Bounds on the lowest ²Σu⁺ and ²Σg⁺ levels of Li₂³⁺ beside two charges −1 (line, R = 0.8 bohr)

Three electrons move in the continuum around fixed point charges: Li(1), X(1), X(2) and Li(2) lie on a line in that order, with spacing R, where R = 0.8. In atomic units Ĥ = h₁ + h₂ + h₃ + 1/r₁₂ + 1/r₁₃ + 1/r₂₃, with h = −∇²/2 − 3/r_Li(1) + 1/r_X(1) + 1/r_X(2) − 3/r_Li(2). Energies omit the Coulomb energy among the centres, −2·3/0.8 + 1/0.8 − 2·3/1.6 + 9/2.4 = −6.25. The point group is D∞h, of whose rotations about the z axis only multiples of 45° are used to sort the states. In each of the sectors ²Σu⁺ (transforming like z) and ²Σg⁺ (totally symmetric), the levels are E₀ ≤ E₁ ≤ …, with each multiplet counted once. Enclose E₀.

Bounds are rounded outwards (lower ones and ρ down, upper ones up). Percentage gaps come from the printed numbers.

The simplest bound drops the negative charges, which only repel the electrons, and unites the other centres. With the hydrogen-like g_A = −∇²/2 − 6/r_A, h ≥ (1/2)g_Li(1) + (1/2)g_Li(2), so dropping the electrons' own repulsion and filling each g's shells gives at least −40.5 for doublets (1s² 2s). The states of h below −0.481 are counted by the eigenvalues above 1 of its Birman–Schwinger kernel. Expanding that in 2600 Sturmians, with a bound on the rest, shows that eigenvalue number 24 is at most 0.968, so there are only 23: 5×σg + 4×σu + 3×πu + 2×πg + δg + δu. Gaussian orbitals |i⟩ approximate those, and πu + 2×σg + 2×σu + πg more allow for correlation. Bounds on their residuals prove h ≥ Σ eᵢ|i⟩⟨i| − 0.481(1 − P), where P projects on all 31. These are the main ones used below, with their radius about the centre of |charge|, their mean inverse distance from each kind of centre (which shows where they sit) and their e:

orbital | √⟨r²⟩ | ⟨1/r_Li(1)⟩ | ⟨1/r_X(1)⟩ | e
1σg | 1.38 | 1.66 | 0.88 | −3.963
1σu | 1.39 | 1.68 | 0.87 | −3.931
1πu | 2.31 | 0.51 | 0.53 | −1.224
2σg | 2.55 | 0.53 | 0.49 | −1.217
2σu | 3.1 | 0.48 | 0.39 | −1.093
1δg | 3.6 | 0.31 | 0.33 | −0.712

Without repulsion a configuration has its bare energy, the sum of its e. Bazley's projection restores part of the repulsion: by Cauchy–Schwarz, 1/r₁₂ is at least the operator that is (Q r₁₂ Q)⁻¹ on a set Q of orbital pairs and 0 elsewhere. One use of it is to split Ĥ into pairs, as half the sum of hᵢ + hⱼ + 2/rᵢⱼ. Each term is then above −7.105 (³Σu⁺) as a triplet and −7.106 (¹Σg⁺) as a singlet. That gives (3/4)(−7.105 − 7.106) ≥ −10.659 for doublets, which have on average 3/2 pairs of each kind. With the three projected repulsions kept together, a state with an electron outside P is only known to lie above the other two electrons' bound plus that electron's −0.481. That is a ceiling on the bounds, at −7.500 − 0.481 = −7.981 for doublets. With all pairs in Q, the sectors with the lowest bounds are:

sector | lowest configuration | bare | configurations | E₀ ≥
²Σu⁺ | (1σg)² 1σu | −3.963 − 3.963 − 3.931 = −11.857 | 757 | −9.584
²Σg⁺ | 1σg (1σu)² | −3.963 − 3.931 − 3.931 = −11.825 | 758 | −9.539
²Πu | (1σg)² 1πu | −3.963 − 3.963 − 1.224 = −9.150 | 974 | ceiling
²Πg | 1σg 1σu 1πu | −3.963 − 3.931 − 1.224 = −9.118 | 972 | ceiling
²Δg | (1σg)² 1δg | −3.963 − 3.963 − 0.712 = −8.638 | 591 | ceiling
²Δu | 1σg 1σu 1δg | −3.963 − 3.931 − 0.712 = −8.606 | 590 | ceiling

The next bare energies in ²Σu⁺ are 1σg 1σu 2σg at −9.111, (1σg)² 2σu at −9.019 and (1σu)² 2σu at −8.955. The next bare energies in ²Σg⁺ are (1σg)² 2σg at −9.143, (1σu)² 2σg at −9.079 and 1σg 1σu 2σu at −8.987. With Q limited to pairs of the lowest orbitals (93 s in all), the ceiling and the first two levels' bounds are:

orbitals | ²Σu⁺ ceiling | E₀ ≥ | E₁ ≥ | ²Σg⁺ ceiling | E₀ ≥ | E₁ ≥
2 | −7.991 | −9.765 | −8.727 | −7.991 | −9.736 | −8.728
4 | −7.991 | −9.765 | −8.727 | −7.991 | −9.736 | −8.728
5 | −7.990 | −9.751 | −8.603 | −7.990 | −9.720 | −8.603
7 | −7.988 | −9.735 | −8.137 | −7.988 | −9.699 | −8.138
13 | −7.988 | −9.733 | −8.137 | −7.988 | −9.697 | −8.138
23 | −7.987 | −9.724 | ceiling | −7.987 | −9.685 | ceiling
27 | −7.983 | −9.685 | ceiling | −7.983 | −9.639 | ceiling
31 | −7.981 | −9.584 | ceiling | −7.981 | −9.539 | ceiling

For a normalized ψ of K symmetrized correlated Gaussians, λ = ⟨Ĥ⟩ is an upper bound and r = (Ĥ − λ)ψ is the residual. If λ < ρ ≤ E₁, then (Ĥ − E₀)(Ĥ − ρ) ≥ 0, which gives Temple's E₀ ≥ λ − ‖r‖²/(ρ − λ). Even with half its kinetic energy, h is certified to stay above −10.8. So with T the electrons' kinetic energy and any s > 0, Ĥ + c ≥ (T + s)/2 for c = 32.4 + s/2. Dividing the product by Ĥ + c discounts the residual's short wavelengths, and gives the weighted bound E₀ ≥ λ − μ(ρ + c)/(ρ − λ) for a certified μ ≥ 2⟨r|(T + s)⁻¹|r⟩. Both norms are rounded up far enough to cover the rounding of λ.

²Σu⁺ has ρ = −7.981, s = 10 and c = 37.4:

K | λ | ‖r‖² | μ | Temple's bound | weighted bound | seconds
2 | −8.476 | 59.2 | 1.34 | −128.1 | −88.116 | 0.2
4 | −9.127 | 47.5 | 0.466 | −50.6 | −21.090 | 0.4
8 | −9.321 | 35.3 | 0.180 | −35.7 | −13.273 | 0.9
16 | −9.395 | 22.2 | 0.0591 | −25.1 | −10.625 | 2.2
32 | −9.419 | 14.1 | 0.0175 | −19.23 | −9.778 | 6.8
64 | −9.4256 | 6.06 | 0.00358 | −13.63 | −9.4986 | 28
128 | −9.4270 | 3.06 | 0.000752 | −11.55 | −9.4423 | 100

In the last row ρ − λ = 1.4460, so the weighted bound subtracts 0.000752·29.419/1.4460 ≤ 0.0153.

²Σg⁺ has ρ = −7.981, s = 10 and c = 37.4:

K | λ | ‖r‖² | μ | Temple's bound | weighted bound | seconds
2 | −8.455 | 61.2 | 1.30 | −137.6 | −89.141 | 0.2
4 | −9.080 | 48.5 | 0.466 | −53.3 | −21.555 | 0.5
8 | −9.270 | 36.3 | 0.187 | −37.5 | −13.538 | 1.0
16 | −9.346 | 22.8 | 0.0554 | −26.1 | −10.541 | 2.5
32 | −9.367 | 11.6 | 0.0161 | −17.74 | −9.709 | 7.1
64 | −9.3741 | 6.74 | 0.00350 | −14.22 | −9.4481 | 29
128 | −9.3754 | 3.39 | 0.000725 | −11.81 | −9.3907 | 100

In the last row ρ − λ = 1.3944, so the weighted bound subtracts 0.000725·29.419/1.3944 ≤ 0.0153.

Here are the lower bounds together. In brackets is each one's gap to the best upper bound, relative to the ionization energy (the ion's ground energy, from a separate trial function, less this level's upper bound: −7.495 + 9.427 = 1.932 for ²Σu⁺, −7.495 + 9.375 = 1.880 for ²Σg⁺).

method | ²Σu⁺ | ²Σg⁺
united positive centres | −40.5 (1608%) | −40.5 (1656%)
bare | −11.857 (126%) | −11.825 (130%)
pairs | −10.659 (64%) | −10.659 (68%)
Bazley, 31 orbitals | −9.584 (8.1%) | −9.539 (8.7%)
Temple | −11.55 (110%) | −11.81 (130%)
weighted | −9.4423 (0.79%) | −9.3907 (0.81%)
E₀ ∈ | [−9.4423, −9.4270] | [−9.3907, −9.3754]

²Σg⁺ − ²Σu⁺ is in [0.0363, 0.0669], and the first row whose bound on ²Σg⁺ proves that order is "weighted". The lowest doublet is ²Σu⁺, as the same methods give ²Σg⁺ ≥ −9.3907 and at least −7.981 in every other sector. The last trial functions have these means, which are not bounds (Σ runs over the electrons or their pairs, and equivalent centres are averaged):

state | kinetic energy | r₁₂ | Σ1/rᵢⱼ | Σ1/r_Li(1) | Σ1/r_X(1)
²Σu⁺ | 10.879 | 2.08 | 2.240 | 4.605 | 2.542
²Σg⁺ | 11.110 | 2.09 | 2.262 | 4.633 | 2.526